Temple and Schur bounds for Fe₃ as a sulfide-bridged triangle

All 3 sites are Fe³⁺ (s = 5/2). H = Σ J Sᵢ·Sⱼ over 3 bonds (model values, cm⁻¹):
J = 280 on 2–3
J = 250 on 1–2
J = 200 on 1–3
Bound E(S), the lowest energy of total spin S, and find the ground state's spin.

Bounds are rounded outwards (lower ones down, upper ones up), and the squared elements w and the terms of Schur's sum are rounded up. Errors and differences come from the printed numbers.

With S(…) summing spins, H is H₀ = 200 S₁·S₃ + 250 S(1,3)·S₂ plus V = 30 S₂·S₃. If S(1,3) has spin a, H₀ has Kambe's levels ε = −25 a(a+1) + 125 S(S+1) − 2843.75. Also 30 S₂·S₃ ≥ −30×(5/2)×(5/2 + 1) = −262.5.

By Weyl, a sector's nth level is at least its nth ε − 262.5; ρ is this bound for n = 2. Its first Kambe state has ⟨H⟩ = η ≥ E, where each bond of V adds J × projection factors × the dot product of the groups it joins. V's squared elements w to other states follow from 6j symbols, and only nonzero ones are listed. Temple gives E ≥ η − Σw/(ρ − η) if η < ρ. The Schur complement gives E ≥ L if L < ρ and Σ w/(ε − 262.5 − L) ≤ η − L.

S = 3/2, 4 multiplets: a = 4 at ε = −2875, 3 at −2675, 2 at −2525, 1 at −2425.
  η = −2875 + 30×(1/2)×(−25/2) = −3062.5, and ρ = −2937.5.
  To a = 3 at −2675: w = 30²×75/28 < 2410.8
  Temple: E ≥ −3062.5 − 2410.8/125 ≥ −3081.79.
  Schur: L = −3079.48 works, as 2410.8/141.98 ≤ 16.9799 ≤ 16.98.

S = 1/2, 2 multiplets: a = 3 at ε = −3050, 2 at −2900.
  η = −3050 + 30×(1/2)×(−10) = −3200, and ρ = −3162.5.
  To a = 2 at −2900: w = 30²×27/16 < 1519
  Temple: E ≥ −3200 − 1519/37.5 ≥ −3240.51.
  Schur: L = −3224.5 works, as 1519/62 ≤ 24.5 ≤ 24.5.

Diagonalization certifies −3071.8774 ≤ E(3/2) ≤ −3071.8773. Errors from that upper end, relative to η − E ≈ −3062.5 + 3071.8773 = 9.3773, with Schur and Ritz keeping the lowest Kambe states exactly:
  Weyl: ≥ −3137.5 (700%)
  Temple: ≥ −3081.79 (106%)
  1 state: ≥ −3079.48 (81%), ≤ −3062.5 (100%)
  2 states: ≥ −3072.14 (2.8%), ≤ −3071.46 (4.5%)
  3 states: ≥ −3071.8841 (0.073%), ≤ −3071.865 (0.13%)
Second-order perturbation theory, −3062.5 − 2410.8/200 ≈ −3074.55, is too low by 29% of η − E.

For other spins Weyl gives E(5/2) ≥ −2762.5 from a = 5, E(7/2) ≥ −1887.5 from a = 5, E(9/2) ≥ −762.5 from a = 5, and no less for the rest. So S = 1/2 is lowest, by between −3071.8774 + 3200 = 128.1226 and −3071.8773 + 3224.5 = 152.6227 cm⁻¹.